Ground-state phase diagram of the hard-core lattice gas on the ruby lattice

The infinite ruby lattice has sites (−1,−1), (2,−1), (1,1), (3,1), (−1,2), (1,3), repeated with periods (5,0) and (0,5), with metric R² = x² + xy + y². Each site has an occupation n = 0 or 1, and H = Σ V nᵢnⱼ − Σ μ nᵢ, counting each pair once, with couplings labelled by symmetry class. No two particles may form a pair of class 1, 2, 3 or 4.

class | R² | example | pairs per site
1 | 3 | (2,−1) to (1,1) | 1
2 | 4 | (1,1) to (3,1) | 1
3 | 7 | (4,−1) to (1,1) | 1
4 | 9 | (−2,1) to (1,1) | 1
5 | 12 | (−1,−1) to (1,1) | 1/2
7 | 19 | (1,−2) to (3,1) | 2

Bound the ground-state energy per site, E₀, for all real V₅, V₇ and μ.

With spatial averages θ = ⟨n⟩ and P = ⟨nᵢnⱼ⟩, the energy per site is E = −μθ + (1/2)V₅P₅ + 2V₇P₇. An inequality that holds in every state of a small cluster can be averaged over all the cluster's symmetry images. That makes it a linear constraint on these moments in any configuration, periodic or not. Below, a, b, c, … are the values on a cluster's sites, in order, and brackets give the classes of their pairs.

On the pair a (−1,−1), b (1,1) [in class 5], L₁ = ⟨a(1−b)⟩ = θ − P₅ ≥ 0.
On the 4-site cluster a (1,−2), b (−1,2), c (4,−1), d (3,1) [cd excluded; ab in class 5; bc, da in 7], one of a = b, b = c, c ≠ d, d = a must fail. Their failure rates obey (2θ − 2P₅) + 2(2θ − 2P₇) + (1 − 2θ) ≥ 1, or L₂ = 2θ − P₅ − 2P₇ ≥ 0.
On (2,−1), (1,1), (4,2) [ab excluded; bc in a further class 6, with R² = 13; ac in 7], the integer N = a+b−c has ⟨N⟩ = θ and ⟨N²⟩ = 3θ − 2P₇ − 2P₆, so N(N−1) ≥ 0 gives θ − P₇ − P₆ ≥ 0. On a (2,−1), b (4,−1), c (1,1), d (3,1), e (1,3) [ab, ac, ad, bc, bd, cd, ce, de excluded; ae, be in 6], N = a+b+c+d+e has ⟨N⟩ = 5θ and ⟨N²⟩ = 5θ + 4P₆, so (N−1)(N−2) ≥ 0 gives 1 − 5θ + 2P₆ ≥ 0. Adding these two with weights 2 and 1 cancels P₆ and leaves L₃ = 1 − 3θ − 2P₇ ≥ 0.
On the regular hexagon a (1,−2), b (−1,−1), c (2,−1), d (−2,1), e (1,1), f (−1,2) [ab, ac, ad, ae, bc, bd, bf, ce, cf, de, df, ef excluded; af, be, cd in 5], N = a+b+c+d+e+f has ⟨N⟩ = 6θ and ⟨N²⟩ = 6θ + 6P₅, so (N−1)(N−2) ≥ 0 gives L₄ = 1 − 6θ + 3P₅ ≥ 0.
On a (2,−1), b (4,−1), c (1,1), d (3,1), e (−1,2), f (1,3) [ab, ac, ad, ae, bc, bd, cd, ce, cf, df, ef excluded; af, bf, de in 6; be in 7], L₅ = ⟨f(1−a)(1−b) + 2(1−a)(1−b)(1−c)(1−d)(1−e)⟩ = 2 − 9θ + 2P₇ ≥ 0.
On a (1,−2), b (2,−1), c (4,−1), d (−2,1), e (1,1), f (3,1), g (−1,2), k (1,3), add these lines, whose means follow the arrows:
  a − (c + e + f + k) → −3θ
  −bd − 2ag → −3P₅
  2cg + af + dk → 4P₇
  ck − ac → 0, in class 6
Over 26 allowed states the least sum is −1, so L₆ = 1 − 3θ − 3P₅ + 4P₇ ≥ 0.

These, with the obvious P₅ ≥ 0 and P₇ ≥ 0, enclose a polytope with 8 vertices. As E is linear, its least value at a vertex bounds E₀ from below.

vertex | k with Lₖ = 0 | θ | P₅ | P₇ | E
I | 4 | 1/6 | 0 | 0 | −μ/6
II | 1, 2 | 0 | 0 | 0 | 0
III | 1, 6 | 1/6 | 1/6 | 0 | (V₅ − 2μ)/12
IV | 2, 3, 4 | 2/9 | 1/9 | 1/6 | (V₅ + 6V₇ − 4μ)/18
V | 4, 5, 6 | 2/9 | 1/9 | 0 | (V₅ − 4μ)/18
VI | 2, 4 | 1/6 | 0 | 1/6 | (2V₇ − μ)/6
VII | 1, 2, 3, 5, 6 | 1/4 | 1/4 | 1/8 | (V₅ + 2V₇ − 2μ)/8
VIII | 3, 4, 5 | 1/4 | 1/6 | 1/8 | (V₅ + 3V₇ − 3μ)/12

Periodic structures realize these:
I: particles only where y ≡ 2 mod 5 (6-site cell).
II: the empty lattice.
III: particles only where y ≡ 2, 8 mod 10 (12-site cell).
IV: particles only at (−1,−1), (1,1), (8,1), (1,8), with periods (5,5), (−5,10) (18-site cell).
V: particles only at (−1,−3), (1,1), (2,4), (1,8), with periods (5,0), (−5,15) (18-site cell).
VI: particles only at (1,1), (8,1), (1,8), with periods (5,5), (−5,10) (18-site cell).
VII: particles only at (4,−3), (−1,−1), (1,1), (6,3), (2,4), (−2,6), with periods (10,0), (0,10) (24-site cell).
VIII: particles only at (−1,−1), (4,−1), (8,1), (−6,2), (1,3), (−3,4), with periods (5,5), (10,−10) (24-site cell).

As all 8 are realized, the bound is always exact. A realized vertex is a ground state wherever no adjacent vertex (in brackets) is lower, for example:
II: μ ≤ 0 (I), V₅ ≥ 2μ (III), 2V₇ ≥ μ (VI), V₅ + 2V₇ ≥ 2μ (VII).
III: 2μ ≥ V₅ (II), V₅ + 2μ ≤ 0 (V), V₅ + 6V₇ ≥ 2μ (VII).
IV: μ ≥ V₅ (VI), 5V₅ ≥ 6V₇ + 2μ (VII), V₅ ≥ 3V₇ + μ (VIII).
V: μ ≥ V₅ (I), V₅ + 2μ ≥ 0 (III), 5V₅ + 18V₇ ≥ 2μ (VII), V₅ + 9V₇ ≥ μ (VIII).
VI: V₇ ≤ 0 (I), μ ≥ 2V₇ (II), V₅ ≥ μ (IV).
VII: 2μ ≥ V₅ + 2V₇ (II), 2μ ≥ V₅ + 6V₇ (III), 6V₇ + 2μ ≥ 5V₅ (IV), 2μ ≥ 5V₅ + 18V₇ (V), V₅ ≤ 0 (VIII).
VIII: 3V₇ + μ ≥ V₅ (IV), μ ≥ V₅ + 9V₇ (V), V₅ ≥ 0 (VII).

The last table starts from the box in which each moment has its own range, and admits the Lₖ by cluster size. It counts the region's vertices and those that a structure realizes. The searches whose results were kept took 0.2 s, with candidate clusters and inequalities already listed.

inequalities | vertices | realized | relative volume
none | 8 | 1 | 444
up to 2 sites | 6 | 1 | 222
up to 4 sites | 5 | 1 | 111
up to 5 sites | 5 | 2 | 2.26
up to 6 sites | 8 | 7 | 1.06
up to 8 sites | 8 | 8 | 1.00